A sum of squares for three coupled anharmonic coordinates

(a) A particle in three dimensions has H = −∇² + V with V = x⁴ + 9y⁴ + 9y²z² + x²/2 + xz + 4z² (ħ²/2m = 1). E₀ is its lowest energy. Enclose E₀ between a sum of squares and a Gaussian.
(b) As in (a), with V = x⁴ + 9y⁴ + 9y²z² + 2x² + xz + 4z².
(c) As in (a), with V = x⁴ + 9y⁴ + 9y²z² + 4x² + xz + 4z².

Bounds are rounded outwards (lower ones down, upper ones up). Gaps and percentages come from the rounded numbers as printed.

(a) For any real vector field W, H = ΣAᵢ†Aᵢ + U with Aᵢ = ∂ᵢ + Wᵢ and U = V + div W − |W|². So E₀ ≥ min U.

W = (3x/2, 3y/2, 3z/2) has div W = 9/2 and |W|² = 9x²/4 + 9y²/4 + 9z²/4, so
  U = x⁴ + 9y⁴ + 9y²z² − 7x²/4 + xz − 9y²/4 + 7z²/4 + 9/2
    = (x² − 53/56)² + 9(y² − 1/8)² + 9y²z² + (1/7)(x + 7z/2)² + 5431/1568
and E₀ ≥ 5431/1568 > 3.46.

W = (7x/6, 2y, 11z/6) has div W = 5 and |W|² = 49x²/36 + 4y² + 121z²/36, so
  U = x⁴ + 9y⁴ + 9y²z² − 31x²/36 + xz − 4y² + 23z²/36 + 5
    = (x² − 49/72)² + 9(y² − 2/9)² + 9y²z² + (1/2)(x + z)² + 5z²/36 + 21215/5184
and E₀ ≥ 21215/5184 > 4.09.

W = (6x/5 + 3z/20, 2y, 3x/20 + 19z/10) has div W = 51/10 and |W|² = 117x²/80 + 93xz/100 + 4y² + 1453z²/400, so
  U = x⁴ + 9y⁴ + 9y²z² − 77x²/80 + 7xz/100 − 4y² + 147z²/400 + 51/10
    = (x² − 97/200)² + 9(y² − 17/72)² + 9y²z² + (3/400)(x + 14z/3)² + y²/4 + 49z²/240 + 785347/180000
and E₀ ≥ 785347/180000 > 4.36.

Upper bound. Let ψ² be Gaussian with covariance C = [[α, 0, κ], [0, β, 0], [κ, 0, δ]] and mean 0, so that its kinetic energy is tr C⁻¹/4. Here ⟨V⟩ = 3α² + 27β² + 9βδ + α/2 + κ + 4δ. With α = 1/3, β = 1/6, δ = 1/4 and κ = −1/40, E₀ ≤ (300/397 + 3/2 + 400/397) + (1/3 + 3/4 + 3/8 + 1/6 − 1/40 + 1) = 23277/3970 < 5.87.

So 4.36 ≤ E₀ ≤ 5.87, a gap of 26% of the zero-point energy. Numerically (uncertified) E₀ ≈ 5.763. On the same scale the lower bounds 3.46, 4.09 and 4.36 miss it by 40%, 29% and 24%, and the upper by 1.9%.

(b) W = (5x/3, 5y/3, 5z/3) has div W = 5 and |W|² = 25x²/9 + 25y²/9 + 25z²/9, so
  U = x⁴ + 9y⁴ + 9y²z² − 7x²/9 + xz − 25y²/9 + 11z²/9 + 5
    = (x² − 5/9)² + 9(y² − 14/81)² + 9y²z² + (1/3)(x + 3z/2)² + y²/3 + 17z²/36 + 3224/729
and E₀ ≥ 3224/729 > 4.42.

W = (5x/3, 2y, 11z/6) has div W = 11/2 and |W|² = 25x²/9 + 4y² + 121z²/36, so
  U = x⁴ + 9y⁴ + 9y²z² − 7x²/9 + xz − 4y² + 23z²/36 + 11/2
    = (x² − 23/36)² + 9(y² − 2/9)² + 9y²z² + (1/2)(x + z)² + 5z²/36 + 6023/1296
and E₀ ≥ 6023/1296 > 4.64.

W = (8x/5 + z/10, 2y, x/10 + 19z/10) has div W = 11/2 and |W|² = 257x²/100 + 7xz/10 + 4y² + 181z²/50, so
  U = x⁴ + 9y⁴ + 9y²z² − 57x²/100 + 3xz/10 − 4y² + 19z²/50 + 11/2
    = (x² − 9/25)² + 9(y² − 2/9)² + 9y²z² + (3/20)(x + z)² + 23z²/100 + 55417/11250
and E₀ ≥ 55417/11250 > 4.92.

Upper bound. Here ⟨V⟩ = 3α² + 27β² + 9βδ + 2α + κ + 4δ. With α = 1/4, β = 1/6, δ = 1/4 and κ = −1/60, E₀ ≤ (225/224 + 3/2 + 225/224) + (3/16 + 3/4 + 3/8 + 1/2 − 1/60 + 1) = 662/105 < 6.31.

So 4.92 ≤ E₀ ≤ 6.31, a gap of 22% of the zero-point energy. Numerically (uncertified) E₀ ≈ 6.210. On the same scale the lower bounds 4.42, 4.64 and 4.92 miss it by 29%, 25% and 21%, and the upper by 1.6%.

(c) W = (23x/12, 23y/12, 23z/12) has div W = 23/4 and |W|² = 529x²/144 + 529y²/144 + 529z²/144, so
  U = x⁴ + 9y⁴ + 9y²z² + 47x²/144 + xz − 529y²/144 + 47z²/144 + 23/4
    = (x² − y²/6 − 73/288)² + (323/36)(y² − 191/912)² + x²y²/3 + 9y²z² + (5/6)(x + 3z/5)² + 19z²/720 + 695017/131328
and E₀ ≥ 695017/131328 > 5.292.

W = (17x/8 + z/8, 2y, x/8 + 31z/16) has div W = 97/16 and |W|² = 145x²/32 + 65xz/64 + 4y² + 965z²/256, so
  U = x⁴ + 9y⁴ + 9y²z² − 17x²/32 − xz/64 − 4y² + 59z²/256 + 97/16
    = (x² − y²/8 − 21/64)² + (575/64)(y² − 209/920)² + x²y²/4 + 9y²z² + (1/8)(x − z/16)² + 471z²/2048 + 8083/1472
and E₀ ≥ 8083/1472 > 5.491.

Upper bound. Here ⟨V⟩ = 3α² + 27β² + 9βδ + 4α + κ + 4δ. With α = 1/5, β = 3/20, δ = 1/5 and κ = −1/100, E₀ ≤ (500/399 + 5/3 + 500/399) + (3/25 + 243/400 + 27/100 + 4/5 − 1/100 + 4/5) = 71931/10640 < 6.761.

So 5.491 ≤ E₀ ≤ 6.761, a gap of 19% of the zero-point energy. Numerically (uncertified) E₀ ≈ 6.6927. On the same scale the lower bounds 5.292 and 5.491 miss it by 21% and 18%, and the upper by 1.0%.